Bounds on the magnetization curve of the spin-1 Heisenberg antiferromagnet on the stacked triangular lattice, J = (1, 1/3)

Spins 1 sit on the infinite stacked triangular lattice (identical layers directly above each other). Its 3D cell has one site (A), and A(1,0,0) is A shifted by (1,0,0) cells. Each cell's four bonds form two symmetry classes:
class 1, J₁ = 1: A–A(1,0,0), A–A(0,1,0), A–A(1,−1,0) (in a layer, making sheets)
class 2, J₂ = 1/3: A–A(0,0,1) (between layers, making chains)
H = Σ J Sᵢ·Sⱼ − h Σ Sᶻᵢ counts each bond once, with ħ = 1. Bound the ground-state energy per site e at every h ≥ 0, and the field h* at which all spins become polarized.

Decimal bounds and ranges are rounded outwards (lower ends down, upper ends up). Gaps and the trial energy's size come from the rounded bounds.

Let c₁, c₂ be the mean of ⟨S·S⟩ over each class, and m that of ⟨Sᶻ⟩. Then e = 3c₁ + (1/3)c₂ − hm. A piece with total spin T has Tᶻ ≤ T, so any rising line under its levels, plotted against T, is an operator inequality in Tᶻ. Averaged over the piece's symmetry copies, it holds for these means in any state. S₁, S₂, … are a piece's spins as listed, and a sum of spins shares its letter with its quantum number.

The bond A–A(1,0,0) has levels −2, −1, 1 at T = 0, 1, 2, so c₁ ≥ max[−2, 2m − 2, 4m − 3].
The bond A–A(0,0,1) likewise gives c₂ ≥ max[−2, 2m − 2, 4m − 3].
(a) On the triangle {A, A(1,0,0), A(0,1,0)}, T = S₁+S₂+S₃ gives S₁·S₂ + S₁·S₃ + S₂·S₃ = (1/2)T(T+1) − 3. Its lowest level for each T is −3, −2, 0, 3 at T = 0, 1, 2, 3, and Tᶻ averages to 3m. So
  3c₁ ≥ max[−3, 3m − 3, 6m − 4, 9m − 6].
(b) On the 5-site piece {A, A(0,0,1), A(1,0,0), A(0,1,0), A(1,−1,0)}, K = S₄+S₅, L = S₃+K, M = S₂+L and T = S₁+M give 2S₁·M + S₃·K = T(T+1) − M(M+1) + (1/2)L(L+1) − (1/2)K(K+1) − 3. Its lowest level for each T is −7, −9, −9, −8, 0, 10 at T = 0, 1, 2, 3, 4, 5, and Tᶻ averages to 5m. So
  8c₁ + 2c₂ ≥ max[−9, 5m − 11, 40m − 32, 50m − 40].

Minimizing e under these, with c₁ ≤ 1, c₂ ≤ 1 and |m| ≤ 1, gives a broken line:
h | optimal c₁, c₂ | optimal m | e ≥
0 to 5/3 | −1, −1/2 | 0 | −19/6
5/3 to 11/3 | −3/4, −3/2 | 1/4 | −11/4 − (1/4)h
11/3 to 20/3 | −2/3, −4/3 | 1/3 | −22/9 − (1/3)h
20/3 to 22/3 | −1/3, −1 | 1/2 | −4/3 − (1/2)h
22/3 to 31/3 | 0, −1/3 | 2/3 | −1/9 − (2/3)h
above 31/3 | 1, 1 | 1 | 10/3 − h
As e is concave in h, and its slope is at least −1, only the corners need proof, each by a positive combination of the inequalities. For example:
  h = 0: e = (5/3)c₁ + (1/3)(4c₁ + c₂) ≥ −5/3 − 3/2 = −19/6
  h = 20/3: e = (1/3)(c₂ − 2m) + 3(c₁ − 2m) ≥ −2/3 − 4 = −14/3
  h = 31/3: e = (1/3)(c₂ − 4m) + 3(c₁ − 3m) ≥ −1 − 6 = −7

Trial states give upper bounds. In the cone state the spins have an azimuth advancing by 120°, 240° and 180° per cell along the axes, and one polar angle θ. So e ≤ −(11/6) sin²θ + (10/3) cos²θ − h cos θ, which is least at cos θ = (3/31)h, up to 1.
State 1 has all spins up: c₁ = 1, c₂ = 1 and m = 1, so e ≤ 10/3 − h.

The pieces are added one at a time below. Gaps are relative to 1.833, the size of the trial energy at h = 0. The last column is what the inequalities allow once e is at most the trial energy, before that is rounded.
h | e ≥ from bonds | with (a) | with (b) | e ≤ | gap | m over its saturated value
0 | −6.667 | −3.667 | −3.167 | −1.833 (cone) | 73% | ≤ 0.43
2 | −6.667 | −3.667 | −3.250 | −2.026 (cone) | 67% | ≤ 0.56
4 | −6.667 | −3.778 | −3.778 | −2.607 (cone) | 64% | ≤ 0.70
6 | −6.667 | −4.445 | −4.445 | −3.575 (cone) | 47% | 0.09 to 0.80
8 | −7.334 | −5.445 | −5.445 | −4.930 (cone) | 28% | 0.29 to 0.89
10 | −8.334 | −6.778 | −6.778 | −6.672 (cone) | 5.8% | 0.62 to 0.99

Above h = 31/3 the lower bound equals the polarized state's energy, so h* ≤ 31/3 < 10.334. The cone is lower than that state up to h = 31/3. So h* = 31/3 exactly.